A random-field ferromagnet on the triangular lattice, repeating every 12 sites

The infinite triangular lattice consists of the integer points (x, y), with metric R² = x² + xy + y². Spins σ = ±1 have H = −Σ J σσ′ − Σ η σ, with bonds on the pairs at R² = 1. The couplings have periods (4,0) and (0,3). Counting x from 0 along each row, the rows y = 0 to 2 of a cell are abcd, efgh, ijkl. Two letters name a bond, which may cross into the next cell. Unless listed, J = 1 and η = 0.

Sample 1: η = −3 on k; η = 5 on f; η = −6 on d; η = 6 on g.
Sample 2: η = 2 on l; η = 4 on f, j; η = 5 on c; η = −6 on d.
Sample 3: η = 1 on a; η = 2 on j; η = −3 on g; η = 5 on l; η = −6 on h.
Sample 4: η = 1 on a, b; η = −3 on k; η = −4 on h, i, l; η = −6 on e; η = 6 on d, f, j.

Bound each sample's ground-state energy per cell, E₀, over all configurations of the infinite lattice.

Per cell, E = −S + 2W, where S is the sum of the strengths |J| and |η|, and W is that sum over the broken (positive) terms. A path of bonds between opposite fields, written [a…b], must break a bond or an end's field. If such paths are weighted so that those through each term add to at most its strength, their total weight is at most W. Those tried here repeat no letter and have at most 6 terms.

Sample 1 has S = 56. Its shortest candidates have 3 terms ([dg], [gk]), and the best weights give W ≥ 2. Breaking dg, gk in every cell would pay for these, but gives [dhg] no break. Allowing up to 4, 5 terms (14, 64 candidates) gives 7, 9.
The certificate puts weight 1 on [dg], [gk], [dhg], [dif], [dcg], [fjk], [fck], [dlef], [dabf]. So E₀ ≥ −56 + 2·9 = −38.
Setting σ = +1 on the whole cell breaks d, k (a single letter is a field), so W = 9 and E₀ = −38. The shortest paths proved 22% of W. A ground state can break terms with spare strength only at zero density, and here these are ae, ah, ai, aj, bc, be, bj, bk, cl, eh, ei, fg, gj, hk, hl, ij, il, kl, g.

Sample 2 has S = 57. Its shortest candidates have 3 terms ([cd], [dl]), and the best weights give W ≥ 2. Breaking cd, dl in every cell would pay for these, but gives [cgd] no break. Allowing up to 4 terms (13 candidates) gives 6.
The certificate puts weight 1 on [cd], [dl], [dhl], [dij], [dgf], [daj]. So E₀ ≥ −57 + 2·6 = −45.
Setting σ = +1 on the whole cell breaks d, so W = 6 and E₀ = −45. The shortest paths proved 33% of W.

Sample 3 has S = 53. Its shortest candidates have 3 terms ([ah], [gj], [hl]), and the best weights give W ≥ 3. Breaking ah, gj, hl in every cell would pay for these, but gives [aeh] no break. Allowing up to 4 terms (20 candidates) gives 8.
The certificate puts weight 1 on [ah], [gj], [hl], [gcl], [gfj], [hdl], [hkl], [hel]. So E₀ ≥ −53 + 2·8 = −37.
Setting σ = −1 on the whole cell breaks a, j, l, so W = 8 and E₀ = −37. The shortest paths proved 38% of W. Strength is spare on ab, ad, ae, ai, aj, bc, be, bf, bj, bk, cd, cf, ck, dg, di, ef, ei, fi, gh, gk, ij, il, jk, h.

Sample 4 has S = 77. Its shortest candidates have 3 terms ([ae], [ah], [ai], [be], [bk], [dh], [di], [dl], [ef], [fi], [ij], [jk]), and the best weights give W ≥ 9. Breaking dh, di, dl, ef, fi, ij, jk, a, b in every cell would pay for these, but gives [dgk] no break. Allowing up to 4 terms (83 candidates) gives 16.
The certificate puts weight 1 on [ah], [bk], [dh], [dl], [di], [ef], [fi], [ij], [dgk], [dae], [dck], [ebf], [fcl], [fgh], [hkj], [iaj]. So E₀ ≥ −77 + 2·16 = −45.
Setting σ = −1 only on e, h, i, k, l breaks ae, ah, ai, be, bk, ck, cl, dh, di, dl, ef, fi, gh, gk, ij, jk, so W = 16 and E₀ = −45. The shortest paths proved 56% of W. Strength is spare on ab, bc, bj, cg, eh, ei, el, fj, gj, hl, il, kl, e, f, j, l.

All this took 0.3 s, with the cell's paths already listed.